⁸¹Y in the p1/2–g9/2 shell model with pairing and quadrupole forces, spin 3/2

⁸¹Y is modelled as one proton and four neutrons outside an inert ⁷⁶Sr core, in the finite basis of the orbits 1p1/2 and 0g9/2 at ε = 0 and 0.9 MeV. They interact only through isovector pairing of time-reversed states, with G = 0.25 MeV (so that a J = 0 pair in one orbit gains (j + ½)G), and the force −0.025 MeV·(r₁r₂/b²)² P₂(cos θ₁₂) between distinct nucleons, for oscillator orbitals of length b. Bound E, the lowest of the 26 levels with spin I = 3/2 and either parity.

After allowing for any numerical error, bounds are rounded outwards (lower ones down, upper ones up). Gaps come from the printed numbers.

Diagonal elements of the interaction V, in MeV:
p1/2–p1/2, J = 0, 1: −0.25, 0
p1/2–g9/2, J = 4, 5: 0, 0 (T = 0) and 0, 0 (T = 1)
g9/2–g9/2, J = 0…9: −1.43, −0.16, −0.12, −0.06, −0.003, 0.05, 0.09, 0.09, 0.03, −0.10
Between J = 0 pairs in p1/2, g9/2, V ≈ [−0.25, −0.56; −0.56, −1.43].

Average over all determinants of protons (p1/2)¹, neutrons (p1/2)² (g9/2)². Pair counts times means of the unrounded V, isospin 0 then 1, are 1.5·0 + 1.5·(−0.250) for p1/2–p1/2 and 1·(−0.007) for g9/2–g9/2, with a mean of 0 for the other 6 pairs. With Σε = 1.8, this centroid, taken without regard to spin, is 1.42.

H is the sum over 10 pairs of V + (ε₁ + ε₂)/4, whose lowest eigenvalues, with their (J, T), are at least −1.286 (0⁺, 1), −0.001 (1⁺, 0), 0.051 (0⁺, 1) and 0.224 (4⁻, 0). So E ≥ 10·(−1.286) ≥ −12.86. By Sasaki's bound one pair state holds at most (5 − 1)/2 = 2 pairs, so filling the multiplets gives E ≥ 6·(−1.286) + 4·(−0.001) ≥ −7.72.

Minimizing ⟨H⟩ over two-body density matrices that obey necessary conditions gives a lower bound. Coupled to good angular momentum, the matrix has 18 entries, with ⟨I²⟩ = 15/4 (which fixes the spin only on average) and ⟨T²⟩ ≥ 15/4. D, Q and G require ⟨O†O⟩ ≥ 0 for O = aa, a†a† and a†a, and T1 and T2 require ⟨O†O + OO†⟩ ≥ 0 for a†a†a† and a†a†a, in blocks labelled by the rank, parity and isospin of O. Where a row's optimum clearly violates a block not yet imposed, one is named. The last row gives up isospin averaging, to fix exactly Z = 1 valence proton.
conditions | blocks, largest size | E ≥ | gap | violated eigenvalue | time
D | 14, 2 | −7.62 | 525% | G(1⁺, 0): −1.6 | 10 ms
DQ | 28, 2 | −7.58 | 522% | G(1⁺, 0): −1.5 | 10 ms
DG | 38, 2 | −0.84 | 116% | T2(1/2⁻, 1/2): −0.12 | 20 ms
DQG | 52, 2 | −0.84 | 116% | T2(1/2⁻, 1/2): −0.12 | 30 ms
+T1 | 93, 5 | −0.84 | 116% | T2(1/2⁻, 1/2): −0.12 | 60 ms
+T2 | 140, 16 | −0.77 | 112% | – | 0.2 s
+sharp Z | 156, 32 | −0.39 | 89% | – | 0.5 s
From above, diagonalization in the better parity sector (208 states, 40 ms) gives 1.09. So −0.39 ≤ E ≤ 1.09 MeV, with the lower bound from the +sharp Z row, whose own certificate isn't printed. Gaps to that upper bound are shares of 1.66 MeV, the depth of V's lowest eigenvalue.

In the trial state, the DQG certificate's squares make up its gap of 1.93 MeV (G 98%, D 2%). Of its 24 G blocks, these matter most. Listed, from unrounded values, are the lowest eigenvalue at the DQ optimum, the MeV lost if the block is dropped, its squares' value in the trial state, and the main transitions in its leading square.
block | eigenvalue | loss | value | transitions
(1⁺, 0) | −1.50 | 0.94 | 0.26 | 99% p1/2→p1/2
(5⁻, 0) | −0.52 | 0.64 | 0.16 | 89% g9/2→p1/2, 11% p1/2→g9/2
(4⁻, 0) | −0.52 | 0.61 | 0.16 | 89% g9/2→p1/2, 11% p1/2→g9/2
(9⁺, 0) | −0.19 | 0.25 | 0.28 | 100% g9/2→g9/2
(3⁺, 0) | −0.12 | 0.12 | 0.10 | 100% g9/2→g9/2
(7⁺, 0) | −0.19 | 0.11 | 0.37 | 100% g9/2→g9/2
(5⁺, 0) | −0.18 | 0.053 | 0.55 | 100% g9/2→g9/2

The orbits' occupations (uncertified), and the number of pairs in the fullest J = 0 isotriplet:
optimum | p1/2 | g9/2 | pairs
DQ | 2.00 | 3.00 | 7.42
DQG | 2.10 | 2.90 | 2.11
+T1 | 2.10 | 2.90 | 2.11
+T2 | 2.54 | 2.46 | 2.23
diagonalization | 2.73 | 2.27 | 1.38

With ⟨H⟩ ≤ 1.09 added, the last rung proves that the lowest state has, on average, 0.22 to 3.01 nucleons in p1/2 and 1.99 to 4.78 in g9/2.